Eleven impenetrable particles of unequal masses

Point particles of masses 1, 1, 6, 1, 6, 6, 1, 6, 6, 6 and 1 keep that order in a hard box of length 1. H = −Σ(1/mᵢ)∂ᵢ², and ψ vanishes at every contact, so this is a billiard in an 11-simplex. Bound its ground energy E, in units of π².

Bounds are rounded outwards (lower ones down, upper ones up). Percentages come from the printed bounds.

Equal masses m are free fermions with E = 506/m, and adding mass lowers E, so 253/3 ≤ E ≤ 506.

Let s₀, …, s₁₁ be the gaps. Their product φ is positive, and its local energy Hφ/φ, whose minimum is a lower bound (Barta), is 2/(s₀s₁) + 2/(s₁s₂) + 1/(3s₂s₃) + 2/(s₃s₄) + 1/(3s₄s₅) + 1/(3s₅s₆) + 2/(s₆s₇) + 1/(3s₇s₈) + 1/(3s₈s₉) + 1/(3s₉s₁₀) + 2/(s₁₀s₁₁). Apply AM–GM with the weights (7, 6, 2, 7, 2, 2, 7, 2, 3, 2, 8)/48. The resulting monomial is least at s = (7, 13, 8, 9, 9, 4, 9, 9, 5, 5, 10, 8)/96, so π²E ≥ 8×48³/(4⁴·5¹⁰·6⁶·7²⁸·8²⁴·9³⁶·10¹⁰·12¹⁰·13¹³·18³)^(1/48), or E ≥ 153.4.

Dropping the kinetic energy of every (k + 1)-th particle turns it into a wall that may stand anywhere. A block between walls costs e/length², and by Hölder the blocks together cost at least (Σ∛e)³. Unequal blocks are triangles and tetrahedra, certified by finite elements. Their e and all cube roots are rounded down.

k | frozen particles | blocks' masses and e | cost
1 | 1, 3, 5, 7, 9, 11 | (1) 1; (1) 1; (6) 1/6; (6) 1/6; (6) 1/6 | (1 + 1 + 0.550 + 0.550 + 0.550)³ ≥ 48.62
1 | 2, 4, 6, 8, 10 | (1) 1; (6) 1/6; (6) 1/6; (1) 1; (6) 1/6; (1) 1 | (1 + 0.550 + 0.550 + 1 + 0.550 + 1)³ ≥ 100.5
2 | 1, 4, 7, 10 | (1, 6) 2.475; (6, 6) 5/6; (6, 6) 5/6; (1) 1 | (1.352 + 0.941 + 0.941 + 1)³ ≥ 75.90
2 | 2, 5, 8, 11 | (1) 1; (6, 1) 2.475; (6, 1) 2.475; (6, 6) 5/6 | (1 + 1.352 + 1.352 + 0.941)³ ≥ 100.2
2 | 3, 6, 9 | (1, 1) 5; (1, 6) 2.475; (1, 6) 2.475; (6, 1) 2.475 | (1.709 + 1.352 + 1.352 + 1.352)³ ≥ 191.6
3 | 1, 5, 9 | (1, 6, 1) 9.806; (6, 1, 6) 4.941; (6, 1) 2.475 | (2.140 + 1.703 + 1.352)³ ≥ 140.2
3 | 2, 6, 10 | (1) 1; (6, 1, 6) 4.941; (1, 6, 6) 5.220; (1) 1 | (1 + 1.703 + 1.734 + 1)³ ≥ 160.7
3 | 3, 7, 11 | (1, 1) 5; (1, 6, 6) 5.220; (6, 6, 6) 7/3 | (1.709 + 1.734 + 1.326)³ ≥ 108.4
3 | 4, 8 | (1, 1, 6) 8.718; (6, 6, 1) 5.220; (6, 6, 1) 5.220 | (2.058 + 1.734 + 1.734)³ ≥ 168.7

Each particle moves in k of its k + 1 rows, so E ≥ 48.62 + 100.5 ≥ 149.1, E ≥ (75.90 + 100.2 + 191.6)/2 ≥ 183.8 and E ≥ (140.2 + 160.7 + 108.4 + 168.7)/3 ≥ 192.6. From above, try Πsᵃ, with a power a for each gap.

gap | adjacent Σ1/m | a | Σ(1/m)/(2a − 1) | mean s
s₀ | 1 | 3/2 | 1/2 | 4/45.5 = 0.088
s₁ | 1 + 1 = 2 | 7/4 | 4/5 | 4.5/45.5 = 0.099
s₂ | 1 + 1/6 = 7/6 | 3/2 | 7/12 | 4/45.5 = 0.088
s₃ | 1/6 + 1 = 7/6 | 3/2 | 7/12 | 4/45.5 = 0.088
s₄ | 1 + 1/6 = 7/6 | 3/2 | 7/12 | 4/45.5 = 0.088
s₅ | 1/6 + 1/6 = 1/3 | 1 | 1/3 | 3/45.5 = 0.066
s₆ | 1/6 + 1 = 7/6 | 3/2 | 7/12 | 4/45.5 = 0.088
s₇ | 1 + 1/6 = 7/6 | 3/2 | 7/12 | 4/45.5 = 0.088
s₈ | 1/6 + 1/6 = 1/3 | 1 | 1/3 | 3/45.5 = 0.066
s₉ | 1/6 + 1/6 = 1/3 | 1 | 1/3 | 3/45.5 = 0.066
s₁₀ | 1/6 + 1 = 7/6 | 3/2 | 7/12 | 4/45.5 = 0.088
s₁₁ | 1 | 3/2 | 1/2 | 4/45.5 = 0.088

With Σ(2a + 1) = 45.5 and the fourth column's sum, Dirichlet's integral gives π²E ≤ 44.5×43.5×(63/10)/4. A polynomial factor improves on it:

degree | terms | E ≤ | excess over 192.6 | time
0 | 1 | 309.0 | 60% | 8 ms
1 | 12 | 306.4 | 59% | 9 ms
2 | 78 | 277.4 | 44% | 20 ms
3 | 364 | 269.9 | 40% | 0.3 s

So 192.6 ≤ E ≤ 269.9, where the lower bound is that of k = 3. The last trial state has the mean gaps (0.087, 0.108, 0.091, 0.090, 0.090, 0.062, 0.089, 0.089, 0.061, 0.061, 0.088, 0.084).